An organic radical with 7 nuclei, in a field

An electron spin 1/2 has H = 10 Sᶻ + Σ A S·I (model values, MHz) with 6 × ¹H (I = 1/2, A = −3) and 1 × ³¹P (I = 1/2, A = −4). Bound the lowest energy E at M = Sᶻ + Σ Iᶻ = −2, 0 and 1.

Bounds are rounded outwards (lower ones down, upper ones up), and the pieces' minima and the coefficients in Hψ/ψ are rounded down. Gains and percentages come from the printed bounds.

A star of bonds has no sign problem, so by Perron–Frobenius each group's total spin K is maximal in the lowest state, K = (3, 1/2). Give each a piece A S·K + βSᶻ − μm, with m = Sᶻ + Kᶻ. These sum to H − μM if Σβ = 10 + μ, and then E ≥ μM + the sum of their minima. Their lower Breit–Rabi levels are −A/4 − μm − ½√(A²(K+½)² + 2Aβm + β²), or AK/2 ± β/2 − μm in the stretched states m = ±(K+½). With μ = 0, β = (10, 0) gives E ≥ −9.500 − 1.000 = −10.5 at every M.

Barta's bound is E ≥ min Hψ/ψ for any ψ > 0, with the off-diagonal elements made negative. View a group as 2K qubits with n up, and take ψ = Π zⁿ. To the diagonal energy, flip-flops add −Σ|A|z(2K − n)/2 with the electron up, and −Σ|A|n/(2z) with it down.

M = −2. The basis state Sᶻ = −1/2, Kᶻ = (−1, −1/2) gives E ≤ −(10 + 3×1 + 4×1/2)/2 = −7.5. With μ = 0.77 the minima are:
  A = −3, β = 8.77, at m = −5/2: 0.75 + 1.925 − ½√(10.5² + 131.55 + 8.77²) ≥ −6.252
  A = −4, β = 2, at m = 0: 1 − ½√(4² + 2²) ≥ −1.237
So E ≥ −6.252 − 1.237 − 1.54 = −9.029. With z = (1.949, 1.575), Hψ/ψ is at least:
  electron up, Σn = 1: −10.191 + 1.423n₁ + 1.15n₂, least at (0, 1): −9.041
  electron down, Σn = 2: −10.5 + 0.73n₁ + 0.73n₂, least at (2, 0): −9.04
So E ≥ −9.041 by Barta. Diagonalizing 4 states certifies [−9.01882, −9.01881], with ⟨Kᶻ⟩ ≈ (−1.28, −0.30).

M = 0. The basis state Sᶻ = −1/2, Kᶻ = (1, −1/2) gives E ≤ −(10 − 3×1 + 4×1/2)/2 = −4.5. With μ = 0.93 the minima are:
  A = −3, β = 8.3, at m = −1/2: 0.75 + 0.465 − ½√(10.5² + 24.9 + 8.3²) ≥ −5.928
  A = −4, β = 2.63, at m = 0: 1 − ½√(4² + 2.63²) ≥ −1.394
So E ≥ −5.928 − 1.394 = −7.322. With z = (2.135, 1.663), Hψ/ψ is at least:
  electron up, Σn = 3: −12.041 + 1.702n₁ + 1.326n₂, least at (2, 1): −7.311
  electron down, Σn = 4: −10.5 + 0.797n₁ + 0.797n₂, least at (4, 0): −7.312
So E ≥ −7.312 by Barta. Diagonalizing 4 states certifies [−7.2624, −7.2623], with ⟨Kᶻ⟩ ≈ (0.38, −0.06).

M = 1. The basis state Sᶻ = −1/2, Kᶻ = (2, −1/2) gives E ≤ −(10 − 3×2 + 4×1/2)/2 = −3. With μ = 1 the minima are:
  A = −3, β = 8, at m = 1/2: 0.75 − 0.5 − ½√(10.5² − 24 + 8²) ≥ −5.879
  A = −4, β = 3, at m = −1 (stretched): −1 − 1.5 + 1 ≥ −1.500
So E ≥ −5.879 − 1.500 + 1 = −6.379. With z = (2.285, 1.729), Hψ/ψ is at least:
  electron up, Σn = 4: −13.523 + 1.927n₁ + 1.458n₂, least at (3, 1): −6.284
  electron down, Σn = 5: −10.5 + 0.843n₁ + 0.843n₂, least at (5, 0): −6.285
So E ≥ −6.285 by Barta. Diagonalizing 4 states certifies [−6.2171, −6.2170], with ⟨Kᶻ⟩ ≈ (1.17, 0.08).

Each bound's distance from the upper end of E's enclosure, relative to that end's gain below the basis state. The last two bounds optimize a log ψ that is quadratic in the n's:
M | gain | pieces | Barta | quadratic, lower | quadratic, upper
−2 | 1.51881 | 0.67% | 1.5% | −9.01882 (<0.01%) | −9.01881 (<0.01%)
0 | 2.7623 | 2.2% | 1.8% | −7.2624 (<0.01%) | −7.2623 (<0.01%)
1 | 3.217 | 5.0% | 2.1% | −6.2171 (<0.01%) | −6.2170 (<0.01%)